Sharing out the kinetic energy in H₅⁴⁺ as a piece of the face-centred cubic lattice

Nuclei 1–5, each of charge 1, are fixed at (0,0,0), (0,1,1), (1,0,1), (1,1,2) and (2,2,2), in units of 1.5/√2. An electron in ℝ³, at distances r₁, …, r₅ from them, has H = −½Δ − 1/r₁ − … − 1/r₅ in atomic units. How well do fragments of fewer than 5 nuclei bound its ground energy E from below?

Bounds are rounded outwards (lower ones down, upper ones up). Gaps, and the percentages of them closed, come from the printed bounds.

The point group Cs makes the sites within {2,3} equivalent. The distances are
site | to 1 | to 2 | to 3 | to 4 | to 5
1 | 0 | 1.5 | 1.5 | 2.60 | 3.67
2 | 1.5 | 0 | 1.5 | 1.5 | 2.60
4 | 2.60 | 1.5 | 1.5 | 0 | 1.5
5 | 3.67 | 2.60 | 2.60 | 1.5 | 0

If H is an average of Hamiltonians with charges on fewer sites, E is at least the average of their ground energies, since H's ground state is a trial state for each of these fragments. If each fragment's weight is shared among its images under Cs, it's enough to match the total charges 1 on {1}, 2 on {2,3}, 1 on {4} and 1 on {5}. Single atoms do best with charge 5 each and the weights 1/5, 2/5, 1/5 and 1/5, which gives E ≥ −12.5. For more sites, a search with linear programs picks weights, and charges in steps of 0.5. Pairs are certified in spheroidal coordinates, larger fragments by Birman–Schwinger.

With nearest-neighbour pairs:
−½Δ − 2.5/r₁ − 2.5/r₂ (sites 1.5 apart) ≥ −5.124, weight 2/5
−½Δ − 2.5/r₂ − 2.5/r₃ (sites 1.5 apart) ≥ −5.124, weight 1/5
−½Δ − 2.5/r₄ − 2.5/r₅ (sites 1.5 apart) ≥ −5.124, weight 2/5
The charges add up: (2/5)(2.5) = 1 on {1}; (2/5)(2.5) + (1/5)(5) = 2 on {2,3}; (2/5)(2.5) = 1 on {4}; (2/5)(2.5) = 1 on {5}. So E ≥ −(2/5)(5.124) − (1/5)(5.124) − (2/5)(5.124) ≥ −5.124.

With all pairs:
−½Δ − 2.5/r₁ − 2.5/r₄ (sites 2.60 apart) ≥ −4.139, weight 2/5
−½Δ − 2.5/r₂ − 2.5/r₃ (sites 1.5 apart) ≥ −5.124, weight 1/5
−½Δ − 2.5/r₂ − 2.5/r₅ (sites 2.60 apart) ≥ −4.139, weight 2/5
The charges add up: (2/5)(2.5) = 1 on {1}; (1/5)(5) + (2/5)(2.5) = 2 on {2,3}; (2/5)(2.5) = 1 on {4}; (2/5)(2.5) = 1 on {5}. So E ≥ −(2/5)(4.139) − (1/5)(5.124) − (2/5)(4.139) ≥ −4.336.

With triples:
−½Δ − 1.5/r₁ − 1/r₂ − 1.5/r₄ (sites 1.5, 2.60, 1.5 apart) ≥ −2.665, weight 10/71
−½Δ − 2/r₁ − 1.5/r₂ − 2/r₄ ≥ −4.157, weight 22/71
−½Δ − 2/r₁ − 1.5/r₄ − 1.5/r₅ (sites 2.60, 3.67, 1.5 apart) ≥ −3.087, weight 6/71
−½Δ − 1.5/r₂ − 1.5/r₃ − 1.5/r₄ (sites 1.5, 1.5, 1.5 apart) ≥ −3.591, weight 2/71
−½Δ − 1.5/r₂ − 1.5/r₃ − 2/r₅ (sites 1.5, 2.60, 2.60 apart) ≥ −3.272, weight 31/71
The charges add up: (10/71)(1.5) + (22/71)(2) + (6/71)(2) = 1 on {1}; (10/71)(1) + (22/71)(1.5) + (2/71)(3) + (31/71)(3) = 2 on {2,3}; (10/71)(1.5) + (22/71)(2) + (6/71)(1.5) + (2/71)(1.5) = 1 on {4}; (6/71)(1.5) + (31/71)(2) = 1 on {5}. So E ≥ −(10/71)(2.665) − (22/71)(4.157) − (6/71)(3.087) − (2/71)(3.591) − (31/71)(3.272) ≥ −3.455.

With quadruples:
−½Δ − 1.5/r₁ − 1/r₂ − 1/r₃ − 1.5/r₄ (sites 1.5, 1.5, 2.60, 1.5, 1.5, 1.5 apart) ≥ −3.511, weight 2/7
−½Δ − 1/r₁ − 1/r₂ − 1/r₃ − 1.5/r₅ (sites 1.5, 1.5, 3.67, 1.5, 2.60, 2.60 apart) ≥ −2.599, weight 3/14
−½Δ − 1/r₁ − 1/r₂ − 1/r₄ − 1/r₅ (sites 1.5, 2.60, 3.67, 1.5, 2.60, 1.5 apart) ≥ −2.315, weight 1/7
−½Δ − 1.5/r₁ − 1.5/r₂ − 1.5/r₄ − 1.5/r₅ ≥ −3.964, weight 1/7
−½Δ − 1.5/r₂ − 1.5/r₃ − 1/r₄ − 1.5/r₅ (sites 1.5, 1.5, 2.60, 1.5, 2.60, 1.5 apart) ≥ −3.803, weight 3/14
The charges add up: (2/7)(1.5) + (3/14)(1) + (1/7)(1) + (1/7)(1.5) = 1 on {1}; (2/7)(2) + (3/14)(2) + (1/7)(1) + (1/7)(1.5) + (3/14)(3) = 2 on {2,3}; (2/7)(1.5) + (1/7)(1) + (1/7)(1.5) + (3/14)(1) = 1 on {4}; (3/14)(1.5) + (1/7)(1) + (1/7)(1.5) + (3/14)(1.5) = 1 on {5}. So E ≥ −(2/7)(3.511) − (3/14)(2.599) − (1/7)(2.315) − (1/7)(3.964) − (3/14)(3.803) ≥ −3.272.

All 5 nuclei together, with 10 Sturmian shells each, give −3.1267 ≤ E ≤ −3.1204 in 1.0 s. Gaps are measured from −3.1204.
fragments | site sets tried | lower | gap/(−E) | previous gap closed | added time
atoms | 4 | −12.5 | 301% | – | –
nearest-neighbour pairs | 4 | −5.124 | 64% | 79% | 0.1 s
all pairs | 7 | −4.336 | 39% | 39% | 0.2 s
triples | 7 | −3.455 | 11% | 72% | 14 s
quadruples | 4 | −3.272 | 4.9% | 55% | 17 s

By weight, the chosen pairs are 2.38 apart, against 2.05 over all 10 pairs. Searching again without one pair and its equivalents takes −4.336 to −4.600 for {1,4}, −4.600 for {2,5} and −4.533 for {2,3}. The pair bound lets each fragment choose its own state, with these uncertified moments:
state | ⟨−½Δ⟩ | ⟨1/r⟩ at 1 | ⟨1/r⟩ at 2,3 | ⟨1/r⟩ at 4 | ⟨1/r⟩ at 5
{1,4}, charges 2.5, 2.5 | 2.92 | 1.41 | – | 1.41 | –
{2,3}, charges 2.5, 2.5 | 2.76 | – | 1.58 | – | –
{2,5}, charges 2.5, 2.5 | 2.92 | – | 1.41 | – | 1.41
all 5 | 0.90 | 0.674 | 0.986 | 0.905 | 0.473
On average they pay 2.89 of kinetic energy for 7.23 of attraction, where the real state pays 0.90 for 4.0.

The nuclei repel by at least 5.426, so the −5.124 from nearest-neighbour pairs, unlike the atoms' bound, puts this geometry above −0.5, the energy of hydrogen and 4 distant bare nuclei.